Raising a lower bound a few operators at a time: one C–C σ bond and one C–O σ bond of glycolonitrile with its O–C2 bond stretched to 2.90 Å

Glycolonitrile (C₂H₃NO, SMILES OCC#N, with its heavy atoms numbered from the left), with its O–C2 bond stretched from 1.41 to 2.90 Å. Bond lengths in Å: C2–C3 1.45. We keep 4 electrons in 4 localized RHF/6-31G orbitals, and freeze the other 26. Filled in the mean field: 1 = σ(C2–C3), 2 = σ(O–C2). Empty: 3 = σ*(O–C2), 4 = σ*(C2–C3).

Let a_p and b_p remove an up and a down electron from orbital p, and E_pq = a_p†a_q + b_p†b_q. Then H = Σ h_pq E_pq + ½ Σ (pq|rs) (E_pq E_rs − δ_qr E_ps) is defined by these rounded integrals, with h_pq = h_qp and (pq|rs) = (qp|rs) = (rs|pq). Any others are set to zero. That can drop small repulsion integrals, apart from their mean field, which we add to h. With that and the rounding, this H is only a model of the active space. Energies are in millihartree.
h11 = −2157, h22 = −1328, h33 = −1373, h44 = −1110, h12 = −17, h13 = 8, h14 = −49, h23 = 157, h24 = −39, h34 = 60
(11|11) = 710, (11|22) = 269, (11|33) = 378, (11|44) = 659, (22|22) = 446, (22|33) = 414, (22|44) = 280, (33|33) = 468, (33|44) = 404, (44|44) = 664
(12|12) = 11, (13|13) = 18, (14|14) = 154, (23|23) = 192, (24|24) = 11, (34|34) = 26
(11|12) = −5, (11|13) = 10, (11|14) = −22, (11|23) = −129, (11|24) = 29, (22|12) = 10, (22|13) = −12, (22|14) = 39, (22|23) = 87, (22|24) = −6, (22|34) = −14, (33|12) = 11, (33|13) = −9, (33|14) = 74, (33|23) = −26, (33|24) = 2, (33|34) = −4, (44|12) = −3, (44|13) = 7, (44|14) = 4, (44|23) = −141, (44|24) = 25, (44|34) = 6
(12|13) = −13, (12|14) = 13, (12|23) = −6, (12|24) = 7, (12|34) = −14, (13|14) = −5, (13|23) = 2, (13|24) = −10, (13|34) = 19, (14|23) = −41, (14|24) = −4, (14|34) = 4, (23|24) = −15, (23|34) = −9, (24|34) = −13

E₀ is the lowest energy of this finite-basis H for 4 electrons with total spin 0. ⟨H⟩ is linear in the moments γ_pq = ⟨E_pq⟩ and Γ(pq|rs) = ⟨E_pq E_rs⟩ − δ_qr γ_ps, the spin-free one- and two-electron reduced density matrices (RDMs). As H is real, we can take the state to be real, with γ_pq = γ_qp and Γ(pq|rs) = Γ(rs|pq) = Γ(qp|sr). Minimizing ⟨H⟩ over all values of the moments that meet a chosen set of necessary conditions is a semidefinite program, and gives a lower bound (the variational 2-RDM method, or bootstrap).

Our operators are the excitations E_pq, the triplet excitations M_pq = √6 b_p†a_q, the singlet pairs S_pq = b_q a_p + b_p a_q, the triplet pairs T_pq = √6 a_q a_p, the hole pairs S† and T†, and c_p = √2 a_p and c†. The square roots only clear fractions. Averaging a state over all directions of its spin leaves γ and Γ unchanged, so we always do so, for trial states too. Then γ and Γ determine the averages of our operators' products. Normal ordering gives
⟨E_pq†E_rs⟩ = δ_pr γ_qs + Γ(qp|rs)
⟨M_pq†M_rs⟩ = 3δ_pr γ_qs − Γ(qp|rs) − 2Γ(qs|rp)
⟨S_pq†S_rs⟩ = Γ(pr|qs) + Γ(ps|qr)
⟨T_pq†T_rs⟩ = Γ(pr|qs) − Γ(ps|qr)
For holes, add 2δ_pq w_rs + 2δ_rs w_pq − δ_ps w_rq − δ_rq w_ps to each Γ(pq|rs), where w = δ − γ.

The N-representability conditions that we impose are:
- Sum rules, two for the number of electrons and one for the total spin: Σ γ_pp = 4, Σ_r Γ(pq|rr) = 3γ_pq and Σ_r Γ(pr|rq) = 0.
- Box bounds: 0 ≤ γ_pp ≤ 2, 0 ≤ Γ(pp|qq) ≤ 4, and any other γ is within ±1 and Γ within ±2.
- ⟨A†A⟩ ≥ 0 for each single operator A above.
- The square O†O has ⟨O†O⟩ ≥ 0 for every real combination O of the operators in a chosen basis, so that their moment matrix ⟨A†B⟩ is positive semidefinite. It has a block for each type of operator, and the constant 1 counts as type E. Complete blocks give the P (S, T), Q (S†, T†) and G (E, M) conditions.

This H is small enough to diagonalize, so we do that first. To make a trial state, we take the main kets of the exact lowest state, and optimize and round their amplitudes. This trial state, which we don't normalize, gives an upper bound. In its kets, pq creates the singlet pair a_p†b_q† + a_q†b_p†, and pp creates a_p†b_p†.
ψ = 200|11 22⟩ − 101|11 33⟩ − 27|11 23⟩ − 14|22 44⟩ + 9|11 34⟩ + 7|33 44⟩ − 4|12 34⟩ + 3|14 33⟩ + 2|11 24⟩ + 2|13 22⟩ + 2|23 44⟩ − |14 22⟩ + |14 23⟩
Its energy is U ≈ −4871.157, and its correlation energy, counted from its first ket, is 111. The orbitals hold 1.99, 1.57, 0.43 and 0.01 electrons. By the gap we mean U minus the lower bound, and by a gain or loss a rise or fall of the lower bound. We also solve with complete blocks beforehand, and use that bound and E₀ to judge our progress and decide when to stop.

We start with the operators that act only within orbitals {1, 4}:
Block E: 1, E11, E14, E41, E44
Block M: M11, M14, M41, M44
Block S: S11, S14, S44
Block S†: S11†, S14†, S44†
Block T: T14
Block T†: T14†
Block c: c1, c4
Block c†: c1†, c4†
The bound is then −8779.

At each step we look for single operators or small groups that would rule out the current minimizer, and shortlist them, mainly by cheap estimates that use ψ. We try each candidate by solving again, and keep the one that raises the bound most per operator. Those that we show or work through are picked afterwards: the winner, and a sample that favours large gains and violations. Choices are made before rounding, and ties or very near ties are broken arbitrarily. Gains, losses and computed bounds follow from the rounded gaps, so a very small gain or loss shows as zero. Moments, matrix entries, weights and other diagnostics are each rounded from unrounded values, so they can disagree in the last digits, or show as zero when small. Numbers are computed in floating point unless they are called proved. Proved bounds are rounded outwards, and the windows between them come from the printed numbers, as do percentages. By the minimizer we mean the optimal moments, taken near their analytic centre if they aren't unique.

The dual solution is a certificate: it writes ⟨H⟩ as the bound plus nonnegative terms, such as weighted squares. A term's slack is its value in ψ, so the slacks add up to the gap and show where the bound, or ψ, falls short. In a tight certificate, an operator's square can therefore have a large weight only if the operator nearly annihilates ψ. A certificate's split into squares isn't unique, so squares that we quote in different places can come from different splits. In tables, O combines the new operators, and perhaps some already in the basis, so that its square has a negative average at the minimizer.

Step 1. The gap is 3908. We try 45 candidates, and show 9.
Terms with most slack, taking at most one from each block: 254(2 + Γ(22|23)) has 455; 177(2 − Γ(23|44)) has 355.
The off-diagonal moments that lower the minimizer's energy most, relative to ψ, are Γ(11|23) = 2 (−0.20 in ψ; coefficient −258 in ⟨H⟩, counting every term with this moment), Γ(23|44) = 2 (0.00 in ψ; coefficient −282 in ⟨H⟩), Γ(22|23) = −2 (−0.21 in ψ; coefficient 174 in ⟨H⟩) and Γ(14|33) = −2 (−0.03 in ψ; coefficient 148 in ⟨H⟩).
add | O | ⟨O†O⟩ | in ψ | gain
E23 | E14 − E23 | −4.0 | 0.51 | 1286
E32 | E14 − E32 + E44 | −6.0 | 1.6 | 1074
M23 | M11 + M23 | −12 | 1.2 | 1050
M24 | M11 − M24 | −12 | <0.1 | 304
M42 | M11 − M42 + M44 | −18 | 4.7 | 269
S13 | S13 + S44 | −8.0 | 0.44 | 90
S23 | S14 − S23 | −8.0 | 0.06 | 183
S23† | S14† − S23† | −8.0 | 0.06 | 183
T13 | T13 + T14 | −6.0 | 1.1 | 84
We keep E23, which moves an electron from σ*(O–C2) to σ(O–C2). The new certificate has E23 in the square of E44 + 0.95 E11 − 0.68 E23 + 0.17 E14 − 1.9 + …, with weight 356, and its cross terms with E23 supply all of the coefficient −82 of Γ(14|32) in ⟨H⟩.

Step 2. The gap is 2622. We try 45 candidates, and show 7.
Terms with most slack: 226(2 − Γ(23|33)) has 428; 192(2 + Γ(23|23)) has 235; 59(2 + Γ(14|33)) has 116.
Off the diagonal, the energy is lowered most by Γ(22|23) = −1.99 (−0.21 in ψ; coefficient 174 in ⟨H⟩), Γ(14|33) = −2 (−0.03 in ψ; coefficient 148 in ⟨H⟩), Γ(23|23) = −2 (−0.78 in ψ; coefficient 192 in ⟨H⟩) and Γ(11|24) = −2 (0.01 in ψ; coefficient 58 in ⟨H⟩).
The minimizer has Γ(11|12) = 2 (0.00 in ψ; coefficient −10 in ⟨H⟩). For A = M11 and B = M12,
⟨A†A⟩ = 3γ11 − 3Γ(11|11) = 0
⟨A†B⟩ = 3γ12 − 3Γ(11|12) = −6, ⟨B†B⟩ = 3γ22 − 2Γ(11|22) − Γ(12|21) = 0.01
So O = A + B has ⟨O†O⟩ = −12, against less than 0.1 in ψ.
Adding M12 would constrain Γ(11|24), Γ(12|14), Γ(12|41), Γ(11|12) and 2 more, whose box-bound terms have slack 64 + 52 + 51 + 37 + 45 = 249. It gains 279.
Other candidates:
add | O | ⟨O†O⟩ | in ψ | gain
E22 | E14 − 0.8 E22 + 0.5 E11 | −2.8 | 0.48 | 371
E33 | E14 + E33 | −3.9 | 0.78 | 371
M23 | M14 + M23 | −7.9 | 1.1 | 86
M24 | M11 − M24 | −12 | <0.1 | 303
S23, S33 | S14 − S23 + S33 | −24 | 0.4 | 676
S24 | S14 − S24 | −8.0 | 0.02 | 181
We keep E22, which counts the electrons in σ(O–C2). The new certificate has E22 in the square of E44 + 0.93 E11 − 0.64 E23 − 0.45 E22 − 1.11 + …, with weight 257, and its cross terms with E22 supply 148 of the coefficient 314 of γ23 in ⟨H⟩.

Step 3. The gap is 2251. We try 43 candidates, and show 8.
The minimizer has Γ(11|23) = 1.98 (−0.20 in ψ; coefficient −258 in ⟨H⟩), Γ(23|23) = −2 (−0.78 in ψ; coefficient 192 in ⟨H⟩), γ11 = 1.99, γ22 = 0.33, γ33 = 1.65, Γ(11|11) = 1.99 and Γ(23|32) = 0.00. For O = E32 + 0.8 E23 − 0.6 E11,
⟨O†O⟩ = [γ22 + Γ(23|32)] + 0.64[γ33 + Γ(23|32)] + 0.36[γ11 + Γ(11|11)] + 1.6Γ(23|23) − 2.16Γ(11|23) = 0.33 + 1.06 + 1.43 − 3.20 − 4.28 = −4.66, against 2.5 in ψ.
Adding E32 would constrain Γ(23|23) and γ23, whose box-bound terms have slack 235 + 54 = 289. It gains 502.
Other candidates:
add | O | ⟨O†O⟩ | in ψ | gain
E12 | E12 + E14 | −4.0 | 0.02 | 277
E21 | E21 + 0.9 E14 − 0.9 E44 | −5.5 | 0.46 | 208
M12 | M11 + M12 | −12 | <0.1 | 279
M13 | M11 − M13 | −12 | <0.1 | 121
M24 | M11 − M24 | −12 | <0.1 | 301
S22† | S22† + 0.9 S11† + 0.9 S14† | −11 | 0.8 | 54
S23†, S33† | S14† − 0.8 S23† + 0.8 S33† | −15 | 1.5 | 426
We keep E32, which moves an electron from σ(O–C2) to σ*(O–C2). To see why E23 and E32 go together, note that E23|11 33⟩ = E32|11 22⟩. These kets have amplitudes −101 and 200 in ψ, so they cancel in E23 + 0.51 E32. Its square averages to 0.076 in ψ, against 0.45 for E23 alone. The new certificate has E32 in the square of E23 + 0.61 E32 − 0.49 E44 + 0.45 E22 + …, with weight 158, and its cross terms with E32 supply all of the coefficient 192 of Γ(23|23) in ⟨H⟩.

Step 4. The gap is 1749. We try 42 candidates, and show 6.
Terms with most slack: 120(1 + γ34) has 116; 38(2 + Γ(13|43)) has 76.
Off the diagonal, the energy is lowered most by Γ(11|24) = −2 (0.01 in ψ; coefficient 58 in ⟨H⟩), γ34 = −1 (−0.04 in ψ; coefficient 120 in ⟨H⟩), Γ(24|44) = −2 (0.00 in ψ; coefficient 50 in ⟨H⟩) and Γ(13|34) = −2 (0.01 in ψ; coefficient 38 in ⟨H⟩).
The minimizer has Γ(14|43) = −2 (0.00 in ψ; coefficient 8 in ⟨H⟩), γ44 = 0.01, Γ(14|41) = 0.00 and Γ(34|43) = 0. For O = E14 + E34,
⟨O†O⟩ = [γ44 + Γ(14|41)] + [γ44 + Γ(34|43)] + 2Γ(14|43) = 0.01 + 0.01 − 4.00 = −3.98, against 0.03 in ψ.
Adding E34 would constrain γ34, Γ(22|34), Γ(34|44), Γ(23|34) and 3 more, whose box-bound terms have slack 116 + 56 + 42 + 37 + 68 = 319. It gains 394.
Other candidates:
add | O | ⟨O†O⟩ | in ψ | gain
E12 | E12 + 0.7 E14 − 0.7 E44 | −5.6 | 0.03 | 316
E24 | E14 − E24 | −4.0 | 0.01 | 351
M24 | M11 − M24 | −12 | <0.1 | 302
S22† | S14† + S22† | −8.0 | 0.80 | 70
S23† | S14† − 0.9 S23† | −6.6 | 0.05 | 162
We keep E34, which moves an electron from σ*(C2–C3) to σ*(O–C2). Since E34 takes an electron from the nearly empty σ*(C2–C3), it nearly annihilates ψ, and its square averages to only 0.017 there. The new certificate has E34 in the square of E34 − 0.1 E22 − 0.04 E23 + 0.38 + …, with weight 247, and its cross terms with E34 supply all of the coefficient −18 of Γ(23|43) in ⟨H⟩.

Step 5. The gap is 1355. We try 46 candidates, and show 12.
Slack in each block or other part of the certificate, leaving out any that rounds to zero: box bounds 1328, single operators 9, E 18.
(a) The minimizer has Γ(13|14) = 2 (0.00 in ψ; coefficient −10 in ⟨H⟩), Γ(11|11) = 1.98, Γ(33|44) = 0.00 and Γ(34|43) = 0.00. For O = S34 − 0.6 S11,
⟨O†O⟩ = [Γ(33|44) + Γ(34|43)] + 0.72Γ(11|11) − 2.4Γ(13|14) = 0.00 + 1.43 − 4.80 = −3.37, against 1.4 in ψ.
Adding S34 would constrain Γ(13|44) and Γ(13|14), whose box-bound terms have slack 39 + 20 = 59. It gains 57.
(b) The minimizer has Γ(14|24) = 2 (0.00 in ψ; coefficient −8 in ⟨H⟩), Γ(24|34) = 2 (0.00 in ψ; coefficient −26 in ⟨H⟩), γ22 = 1.63, γ44 = 0.02, Γ(14|41) = 0.00, Γ(14|43) = 0.01 and Γ(24|42) = −0.02. For O = E42 − 0.9 E14 − 0.9 E34,
⟨O†O⟩ = [γ22 + Γ(24|42)] + 0.81[γ44 + Γ(14|41)] + 0.81[γ44 + Γ(34|43)] − 1.8Γ(14|24) − 1.8Γ(24|34) + 1.62Γ(14|43) = 1.61 + 0.02 + 0.02 − 3.60 − 3.60 + 0.02 = −5.53, against 1.6 in ψ.
Adding E42 would constrain Γ(22|24), Γ(11|24), Γ(23|24), Γ(24|34) and 3 more, whose box-bound terms have slack 98 + 94 + 58 + 52 + 52 = 354. It gains 389.
Gains from other candidates: E13 → 321; E24 → 361; M12 → 203; M21 → 165; M22 → 47; M33 → 47; S23 → 163; S33 → 161; S23† → 163; T12† → 10.
We keep E42, which moves an electron from σ(O–C2) to σ*(C2–C3). The new certificate has E42 in the square of E11 − 0.78 E22 + 0.43 E42 − 0.78 + …, with weight 63, and its cross terms with E42 supply 54 of the coefficient 58 of Γ(11|24) in ⟨H⟩.

Step 6. The gap is 966. We try 48 candidates, and show 10.
Terms with most slack: 38(2 + Γ(13|43)) has 76; 37(2 + Γ(11|13)) has 75.
Off the diagonal, the energy is lowered most by Γ(13|34) = −2 (0.01 in ψ; coefficient 38 in ⟨H⟩), Γ(13|43) = −2 (0.00 in ψ; coefficient 38 in ⟨H⟩) and Γ(23|23) = −1.11 (−0.78 in ψ; coefficient 192 in ⟨H⟩).
The minimizer has Γ(11|12) = 2 (0.00 in ψ; coefficient −10 in ⟨H⟩), γ11 = 1.98, γ12 = 0, γ22 = 1.66, Γ(11|11) = 1.97, Γ(11|22) = 3.28 and Γ(12|21) = −1.64. For O = S11† − S12†,
⟨O†O⟩ = [4 − 4γ11 + 2Γ(11|11)] + [2 − γ11 − γ22 + Γ(11|22) + Γ(12|21)] − 2[2Γ(11|12) − 2γ12] = 0.02 + 0.00 − 8.00 = −7.98, against 0.02 in ψ.
Adding S12† would constrain Γ(11|12), whose box-bound term has slack 43. It gains 61.
Other candidates:
add | O | ⟨O†O⟩ | in ψ | gain
E12 | E12 − 0.7 E34 − 0.7 E44 | −5.5 | 0.04 | 293
E13 | E13 + E34 | −4.0 | 0.02 | 302
E13, E21 | E13 + E34 − 0.9 E21 | −11 | 0.3 | 624
M12 | M11 + M12 | −12 | <0.1 | 113
M13 | M11 − M13 | −12 | <0.1 | 137
M21 | M11 + 0.9 M21 | −10 | 1.0 | 131
M23 | M14 + M23 | −7.8 | 1.1 | 71
S33 | S14 + S33 | −8.0 | 0.79 | 157
S23† | S14† − 0.9 S23† | −6.7 | 0.05 | 131
We keep E13 and E21.

Step 7. The gap is 342. We try 44 candidates, and show 11.
Slack by part: box bounds 277, single operators 4, E 61.
(a) The minimizer has Γ(12|41) = −0.62 (−0.01 in ψ; coefficient 26 in ⟨H⟩), Γ(11|24) = 0.38 (0.01 in ψ; coefficient 58 in ⟨H⟩), Γ(11|22) = 3.12, Γ(11|44) = 0.01, Γ(12|21) = −1.56 and Γ(14|41) = 0.00. For O = T14 − 0.2 T12,
⟨O†O⟩ = [Γ(11|44) − Γ(14|41)] + 0.04[Γ(11|22) − Γ(12|21)] − 0.4[Γ(11|24) − Γ(12|41)] = 0.01 + 0.19 − 0.40 = −0.20, against 0.19 in ψ.
Adding T12 gains 1.
(b) The minimizer has Γ(12|12) = −2 (0.00 in ψ; coefficient 11 in ⟨H⟩), γ11 = 1.98, γ22 = 1.58, Γ(11|11) = 1.98 and Γ(22|22) = 1.19. For O = S11† + S22†,
⟨O†O⟩ = [4 − 4γ11 + 2Γ(11|11)] + [4 − 4γ22 + 2Γ(22|22)] + 4Γ(12|12) = 0.04 + 0.06 − 8.00 = −7.90, against 0.82 in ψ.
Adding S22† would constrain Γ(12|12) and Γ(24|24), whose box-bound terms have slack 22 + 22 = 44. It gains 45.
(c) The minimizer has Γ(13|34) = −2 (0.01 in ψ; coefficient 38 in ⟨H⟩), γ33 = 0.42, Γ(13|31) = −0.41 and Γ(34|43) = 0.01. For O = E13 + 0.9 E43,
⟨O†O⟩ = [γ33 + Γ(13|31)] + 0.81[γ33 + Γ(34|43)] + 1.8Γ(13|34) = 0.01 + 0.35 − 3.60 = −3.24, against 0.36 in ψ.
Adding E43 would constrain Γ(12|43), Γ(34|34) and Γ(13|34), whose box-bound terms have slack 56 + 52 + 4 = 112. It gains 158.
Gains from other candidates: E12 → 129; E24 → 128; M12, M34 and M43 → 120; M22 → 47; M24 → 15; S23 → 79; S33 → 80; S23† → 79.
We keep E43, which moves an electron from σ*(O–C2) to σ*(C2–C3).

Step 8. The gap is 183.9. We try 45 candidates, and show 10.
Terms with most slack: 20(2 − Γ(13|42)) has 40; 18(2 + Γ(13|13)) has 36; the square of E21 − 0.8 E44 − 0.75 E11 + 0.75 + … with weight 28 has 23.
(a) The minimizer has Γ(13|42) = 2 (0.00 in ψ; coefficient −20 in ⟨H⟩), Γ(11|44) = 0.00, Γ(12|43) = 0.25, Γ(14|41) = 0.00, Γ(22|33) = 0.45 and Γ(23|32) = 0.45. For O = T14 + T23,
⟨O†O⟩ = [Γ(11|44) − Γ(14|41)] + [Γ(22|33) − Γ(23|32)] + 2[Γ(12|43) − Γ(13|42)] = 0.00 + 0.00 − 3.50 = −3.50, against 0.01 in ψ.
Adding T23 would constrain Γ(13|42), whose box-bound term has slack 40. It gains 33.4.
(b) The minimizer has γ33 = 0.46, γ44 = 0.02, Γ(13|31) = −0.45 and Γ(24|42) = −0.02. For O = E13 − E24,
⟨O†O⟩ = [γ33 + Γ(13|31)] + [γ44 + Γ(24|42)] − 2Γ(13|42) = 0.01 + 0.00 − 4.00 = −3.99, against 0.01 in ψ.
Adding E24 would constrain Γ(13|42) and Γ(24|24), whose box-bound terms have slack 40 + 22 = 62. It gains 79.1.
(c) The minimizer has Γ(24|24) = −2 (0.00 in ψ; coefficient 11 in ⟨H⟩), γ22 = 1.54 and Γ(22|44) = 0.02. For O = M24 − 0.7 M42,
⟨O†O⟩ = [3γ44 − 2Γ(22|44) − Γ(24|42)] + 0.49[3γ22 − 2Γ(22|44) − Γ(24|42)] + 4.2Γ(24|24) = 0.04 + 2.25 − 8.40 = −6.11, against 2.3 in ψ.
Adding M24 and M42 would constrain Γ(24|24), whose box-bound term has slack 22. They gain 31.5, and separately they gain 9.5 and 8.7.
Gains from other candidates: M24 → 9.5; M42 → 8.7; S22 → 33.3; S33 → 30.9; S22† → 45.0; S23† → 41.2; T23† → 33.4.
We keep E24, which moves an electron from σ*(C2–C3) to σ(O–C2). Since E24 takes an electron from the nearly empty σ*(C2–C3), it nearly annihilates ψ, and its square averages to only 0.0061 there. The new certificate has E24 in the square of E24 + 0.19 E11 − 0.16 E22 − 0.1 E13 + …, with weight 97, and its cross terms with E24 supply all of the coefficient −20 of Γ(13|42) in ⟨H⟩.

Step 9. The gap is 104.8. We try 42 candidates, and show 10.
Slack by part: box bounds 62, single operators 4, E 38, M 1.
Terms with most slack: 18(2 + Γ(13|13)) has 36; 11(2 + Γ(12|12)) has 22.
(a) The minimizer has Γ(12|12) = −2 (0.00 in ψ; coefficient 11 in ⟨H⟩), Γ(13|13) = −2 (0.00 in ψ; coefficient 18 in ⟨H⟩), γ11 = 1.98, γ22 = 1.54, γ33 = 0.46, Γ(11|11) = 1.98, Γ(22|22) = 1.09, Γ(23|23) = −1.30 and Γ(33|33) = 0. For O = S11† + 0.9 S22† + 0.7 S33†,
⟨O†O⟩ = [4 − 4γ11 + 2Γ(11|11)] + 0.81[4 − 4γ22 + 2Γ(22|22)] + 0.49[4 − 4γ33 + 2Γ(33|33)] + 3.6Γ(12|12) + 2.8Γ(13|13) + 2.52Γ(23|23) = 0.04 + 0.02 + 1.06 − 7.20 − 5.60 − 3.28 = −14.96, against 0.2 in ψ.
Adding S22† and S33† would constrain Γ(13|13) and Γ(12|12), whose box-bound terms have slack 36 + 22 = 58. They gain 71.4, and separately they gain 25.2 and 35.5.
(b) The minimizer has Γ(12|21) = −1.54. For O = E12 + 0.9 E21,
⟨O†O⟩ = [γ22 + Γ(12|21)] + 0.81[γ11 + Γ(12|21)] + 1.8Γ(12|12) = 0.00 + 0.36 − 3.60 = −3.24, against 0.36 in ψ.
Adding E12 would constrain Γ(12|12), whose box-bound term has slack 22. It gains 37.8.
(c) For O = S33 + 0.8 S11 + 0.8 S22,
⟨O†O⟩ = 2Γ(33|33) + 1.28Γ(11|11) + 1.28Γ(22|22) + 3.2Γ(13|13) + 3.2Γ(23|23) + 2.56Γ(12|12) = 0.00 + 2.53 + 1.40 − 6.40 − 4.16 − 5.12 = −11.75, against 2.8 in ψ.
Adding S22 and S33 would constrain Γ(13|13) and Γ(12|12), whose box-bound terms have slack 36 + 22 = 58. They gain 63.1, and separately they gain 11.5 and 30.3.
Gains from other candidates: M24 → 2.1; S33 → 30.3; S12† → 3.4; S22† → 25.2; S33† → 35.5; T23 → 4.1; T23† → 4.1.
We keep E12, which moves an electron from σ(O–C2) to σ(C2–C3). Note that E12|12 34⟩ = 2 E43|11 33⟩ and E12|14 23⟩ = −E43|11 33⟩. In ψ, |12 34⟩, |14 23⟩ and |11 33⟩ have amplitudes −4, 1 and −101, so they cancel in E12 − 0.089 E43. Its square averages to 0.0075 in ψ, against 0.011 for E12 alone. The new certificate has E12 in the square of E13 − 0.63 E12 + 0.14 E43 − 0.57 + …, with weight 80.

Step 10. The gap is 67.0. We try 35 candidates, and show 5.
Terms with most slack: 18(2 + Γ(13|13)) has 36; the square of E23 + 0.62 E32 + 0.45 E22 − 0.3 E44 + … with weight 153 has 10.
(a) The minimizer has Γ(13|13) = −2 (0.00 in ψ; coefficient 18 in ⟨H⟩), Γ(11|11) = 1.98 and Γ(33|33) = 0. For O = S33 + 0.6 S11,
⟨O†O⟩ = 2Γ(33|33) + 0.72Γ(11|11) + 2.4Γ(13|13) = 0.00 + 1.43 − 4.80 = −3.37, against 2.2 in ψ.
Adding S33 would constrain Γ(13|13), whose box-bound term has slack 36. It gains 32.9.
(b) The minimizer has γ11 = 1.98, γ33 = 0.38 and Γ(13|31) = −0.37. For O = E13 + 0.7 E31,
⟨O†O⟩ = [γ33 + Γ(13|31)] + 0.49[γ11 + Γ(13|31)] + 1.4Γ(13|13) = 0.01 + 0.79 − 2.80 = −2.00, against 0.77 in ψ.
Adding E31 would constrain Γ(13|13), whose box-bound term has slack 36. It gains 36.6.
Gains from other candidates: M13 and M31 → 33.5; M23 and M32 → 15.9; S33† → 35.2.
We keep E31, which moves an electron from σ(C2–C3) to σ*(O–C2).

If a square averages to −v at the minimizer, forcing it up to zero should raise the bound by about kv²/2, where k is its stiffness. A new operator often gains more than that, since it allows other squares too. One extra solve gives the stiffness of every square: 1/k = gᵀ(∇²Φ)⁻¹g, where g is the gradient of that average with respect to the independent moments, and Φ = −μ Σ log det is the interior-point solver's barrier, summed over the blocks and scalar inequalities, at the central path's point with μ = gap/200. These estimates can be a poor guide, so we leave them out at steps where box bounds account for much of the gap, and out of a step's table, or its set of worked examples, if that has an estimate far above the gap.

Step 11. The gap is 30.4. We try 31 candidates, and show 4.
Slack by part: single operators 13.7, E 16.0, M 0.7.
Terms with most slack: the square of M23 with weight 11 has 14; the square of E23 + 0.62 E32 + 0.44 E22 − 0.35 + … with weight 155 has 11.
add | lowest eigenvector of the enlarged matrix | eigenvalue −v | eigenvector's square in ψ | k | kv²/2 | gain
M23, M32 | 0.9 M23 − 0.5 M32 − 0.05 M14 + … | −2.2 | 0.04 | 12 | 29 | 15.4
S22, S33 | 0.9 S33 + 0.5 S22 + 0.08 S44 + 0.05 S11 | −1.5 | 0.03 | 26 | 29 | 15.5
S33 | 0.8 S33 + 0.6 S44 + 0.1 S11 − 0.03 S14 | −0.069 | 0.46 | 120 | 0.3 | 0.5
S22†, S33† | 0.8 S22† + 0.5 S33† + 0.1 S11† + 0.03 S44† | −1.5 | 0.04 | 24 | 27 | 15.3
We keep S22 and S33. Note that S33|11 33⟩ = S22|11 22⟩. These kets have amplitudes −101 and 200 in ψ, so they cancel in S33 + 0.51 S22. Its square averages to 0.0012 in ψ, against 0.79 for S33 alone. The new certificate has S22 in the square of S33 − 0.66 S14 + 0.51 S22 + 0.4 S44 + …, with weight 9.4, and its cross terms with S22 supply 7.6 of the coefficient 11 of Γ(24|24) in ⟨H⟩.

Step 12. The gap is 14.94. We try 38 candidates, and show 9.
Terms with most slack: the square of E23 + 0.54 E32 + 0.45 E22 − 0.32 E44 + … with weight 158 has 9.5.
(a) The minimizer has Γ(23|33) = 0.188 (0.11 in ψ; coefficient −52 in ⟨H⟩), Γ(22|22) = 1.51, Γ(22|23) = −0.16, Γ(22|33) = 0.05, Γ(23|23) = −0.76, Γ(23|32) = 0.05 and Γ(33|33) = 0.39. For O = S23 − S33 − 0.4 S22,
⟨O†O⟩ = [Γ(22|33) + Γ(23|32)] + 2Γ(33|33) + 0.32Γ(22|22) − 4Γ(23|33) − 1.6Γ(22|23) + 1.6Γ(23|23) = 0.10 + 0.78 + 0.48 − 0.75 + 0.26 − 1.22 = −0.35, against 0.003 in ψ.
Adding S23 would give the enlarged matrix the lowest eigenvalue −0.19, whose eigenvector's square has stiffness 460, which suggests a gain of 8.3. It gains 9.24.
(b) The minimizer has γ23 = 0.028 (−0.10 in ψ; coefficient 314 in ⟨H⟩), γ22 = 1.555, γ33 = 0.443, Γ(22|23) = −0.161, Γ(22|33) = 0.049 and Γ(23|32) = 0.049. For O = S23† + 0.4 S22†,
⟨O†O⟩ = [2 − γ22 − γ33 + Γ(22|33) + Γ(23|32)] + 0.16[4 − 4γ22 + 2Γ(22|22)] + 0.8[2Γ(22|23) − 2γ23] = 0.100 + 0.128 − 0.302 = −0.074, against 0.018 in ψ.
Adding S22† and S23† would give eigenvalue −0.073 and stiffness 190, so we expect 0.51. They gain 6.46, and separately they gain 0.02 and 0.09.
Gains from other candidates: M13 → 0.02; M22 → 0.19; M22, M23 and M32 → 10.05; M33 → 0.19; M34 → 0.06; S22†, S23† and S33† → 9.58; S33† → 0.24.
We keep S23, which takes a singlet pair from σ(O–C2) and σ*(O–C2).

Step 13. The gap is 5.70. We try 26 candidates, and show 10.
Slack by part: single operators 0.1, E 4.7, M 0.6, S 0.3.
Terms with most slack: the square of E34 − 0.32 E24 − 0.22 E11 + 0.59 + … with weight 189 has 1.9; the square of M14 + 0.32 M11 + 0.25 M44 − 0.09 M41 with weight 117 has 0.7.
add | eigenvector | −v | in ψ | k | kv²/2 | gain
M12 | 0.8 M11 + 0.6 M12 + 0.09 M44 + 0.04 M14 + … | −0.012 | 0.012 | 79 | 0.01 | 0.02
M23, M32 | 0.7 M14 − 0.6 M23 + 0.3 M32 − 0.08 M41 + … | −0.12 | 0.010 | 78 | 0.56 | 0.75
M23, M32, M33 | 0.7 M14 − 0.6 M23 − 0.3 M33 + 0.3 M32 + … | −0.13 | 0.009 | 94 | 0.79 | 1.40
M23, M33 | 0.7 M33 − 0.6 M14 + 0.2 M23 − 0.1 M11 + … | −0.078 | 0.011 | 250 | 0.76 | 0.76
M32 | M14 + 0.1 M11 − 0.09 M41 + 0.04 M32 + … | −0.0085 | 0.0052 | 8500 | 0.31 | 0.59
M33 | 0.8 M14 − 0.5 M33 + 0.2 M11 + 0.2 M44 + … | −0.039 | 0.022 | 370 | 0.28 | 0.61
M43 | M44 + 0.3 M11 + 0.09 M43 − 0.04 M14 + … | −0.0070 | 0.0043 | 7200 | 0.18 | 0.22
S22†, S33† | 0.7 S11† + 0.6 S22† + 0.3 S33† + 0.06 S44† + … | −0.19 | 0.006 | 20 | 0.36 | 0.24
T13 | T14 + 0.1 T13 | −0.011 | 0.0021 | 17000 | 1.0 | 0.77
T23†, T24† | T23† − 0.1 T24† + 0.03 T14† | −0.011 | 0.0020 | 17000 | 1.0 | 0.77
We keep T13, which takes a triplet pair from σ(C2–C3) and σ*(O–C2). Note that T14|11 34⟩ = T13|11 33⟩. These kets have amplitudes 9 and −101 in ψ, so they cancel in T14 + 0.089 T13. Its square averages to 0.0020 in ψ, against 0.012 for T14 alone. The new certificate has T13 in the square of T14 + 0.1 T13, with weight 117.

Step 14. The gap is 4.93. We try 35 candidates, and show 9.
(a) The minimizer has Γ(11|33) = 0.814 (0.846 in ψ) and γ34 = −0.044 (−0.037 in ψ; coefficient 120 in ⟨H⟩). For A = S14† and B = S13†,
⟨A†A⟩ = 2 − γ11 − γ44 + Γ(11|44) + Γ(14|41) = 0.0044
⟨A†B⟩ = −γ34 + Γ(11|34) + Γ(13|41) = 0.0089, ⟨B†B⟩ = 2 − γ11 − γ33 + Γ(11|33) + Γ(13|31) = 0.0099
So O = A − 0.7B has ⟨O†O⟩ = −0.0032, against 0.0065 in ψ.
Adding S13† would give eigenvalue −0.0030 and stiffness 4500, so we expect 0.02. It gains 0.03.
(b) The minimizer has Γ(22|24) = 0.059 (0.02 in ψ; coefficient −12 in ⟨H⟩), Γ(23|43) = 0.001 (−0.008 in ψ; coefficient −18 in ⟨H⟩), Γ(22|22) = 1.55, Γ(22|44) = 0.025, Γ(23|23) = −0.772, Γ(24|42) = −0.002 and Γ(33|33) = 0.390. For O = S24 − S33 − 0.5 S22,
⟨O†O⟩ = [Γ(22|44) + Γ(24|42)] + 2Γ(33|33) + 0.5Γ(22|22) − 4Γ(23|43) − 2Γ(22|24) + 2Γ(23|23) = 0.023 + 0.780 + 0.775 − 0.004 − 0.118 − 1.544 = −0.088, against 0.0094 in ψ.
Adding S24 would give eigenvalue −0.060 and stiffness 300, so we expect 0.54. It gains 0.52.
(c) The minimizer has Γ(14|14) = −0.167 (−0.139 in ψ; coefficient 154 in ⟨H⟩) and Γ(13|24) = 0.10 (0.03 in ψ; coefficient −20 in ⟨H⟩). For A = M14, B = M41 and C = M32,
⟨A†A⟩ = 3γ44 − 2Γ(11|44) − Γ(14|41) = 0.043
⟨A†B⟩ = −3Γ(14|14) = 0.502, ⟨B†B⟩ = 3γ11 − 2Γ(11|44) − Γ(14|41) = 5.93
⟨A†C⟩ = −2Γ(13|24) − Γ(14|23) = −0.25, ⟨B†C⟩ = −2Γ(12|34) − Γ(14|32) = −0.02, ⟨C†C⟩ = 3γ22 − 2Γ(22|33) − Γ(23|32) = 4.66
So O = A − 0.1B + 0.05C has ⟨O†O⟩ = −0.011, against 0.010 in ψ.
Adding M32 would give eigenvalue −0.013 and stiffness 5300, so we expect 0.45. It gains 0.78.
Gains from other candidates: M23 and M32 → 0.82; M23, M32 and M34 → 1.00; M34 → 0.04; S34 → 0.68; S22† and S33† → 0.12; T13† → 0.01.
We keep M32, which moves an electron from σ(O–C2) to σ*(O–C2) and flips its spin.

With 16 operators added, the bound is −4875.31 and the gap is 4.15. We stop here to keep the program small.

To judge what completing one block would gain, we can add up kv²/2 over the negative eigenvectors that it would have at the last minimizer:
block | lowest eigenvalue | Σ kv²/2 | gain
E | 0 | 0 | 0.00
M | −0.22 | 1.0 | 1.68
S | −0.13 | 0.81 | 1.08
S† | −0.15 | 0.32 | 1.61
T | −0.0078 | 0.13 | 0.21
T† | −0.0078 | 0.13 | 0.21
Completing every block, which gives all of P, Q and G, would leave a gap of 1.664. Adding the T1 and T2 conditions as well, ⟨O†O + OO†⟩ ≥ 0 for every cubic O, would leave 0.243.

To see which of the first 13 choices still matter, we take each out of the final basis in turn:
operators | gain when added | loss if removed now
E23 | 1286 | 167.7
E22 | 371 | 165.4
E32 | 502 | 93.3
E34 | 394 | 8.92
E42 | 389 | 1.74
E13, E21 | 624 | 25.9
E43 | 158 | 1.55
E24 | 79.1 | 11.09
E12 | 37.8 | 10.77
E31 | 36.6 | 1.64
S22, S33 | 15.5 | 25.41
S23 | 9.24 | 10.13
T13 | 0.77 | 0.96

Call an orbital full if it holds over 1.5 electrons in ψ, empty if under 0.5, and otherwise half-full. This is what the bound loses when a whole class of operators is taken out of the basis, leaving aside the constant and any linear operators:
block | takes electrons from | puts them into | operators | loss
E | full | full | 4 | 854
E | empty | full | 4 | 530
E | full | empty | 4 | 329
E | empty | empty | 3 | 531
M | full | full | 1 | 0.09
M | empty | full | 1 | 1.13
M | full | empty | 2 | 1.13
M | empty | empty | 1 | 0.09
S | full, full | – | 2 | 24.85
S | empty, full | – | 2 | 10.24
S | empty, empty | – | 2 | 25.41
S† | – | full, full | 1 | 0.09
S† | – | empty, full | 1 | 0.01
S† | – | empty, empty | 1 | 0.09
T | empty, full | – | 2 | 0.96
T† | – | empty, full | 1 | 0.00

The sum-of-squares certificate for the conditions that we chose, rounded to rational numbers and verified in exact arithmetic, proves E₀ ≥ −4875.32. These are some of its main squares:
weight | operator | slack
515 | E14 + 0.08 E41 − 0.07 E23 + 0.14 + … | 0.51
212 | E11 + 0.98 E44 − 0.52 E23 − 1.84 + … | 0.22
117 | M14 + 0.23 M11 + 0.2 M44 − 0.08 M41 + … | 0.24
108 | E34 − 0.27 E24 − 0.21 E23 + 0.17 E44 + … | 1.14
62 | E23 + 0.5 E32 + 0.27 E22 − 0.28 + … | 0.26
46 | S23 − 0.94 S33 − 0.35 S22 − 0.14 S44 + … | 0.23
Note that E14|22 44⟩ = E41|11 22⟩. These kets have amplitudes −14 and 200 in ψ, so they cancel in E14 + 0.07 E41. Its square averages to 0.0022 in ψ, against 0.012 for E14 alone.

With the trial state, we have proved −4875.32 ≤ E₀ ≤ −4871.15, a window of 4.17, or 3.8% of ψ's correlation energy. Our earlier diagonalization gave E₀ ≈ −4871.40, so the lower bound is off by 3.92 and the upper by 0.25.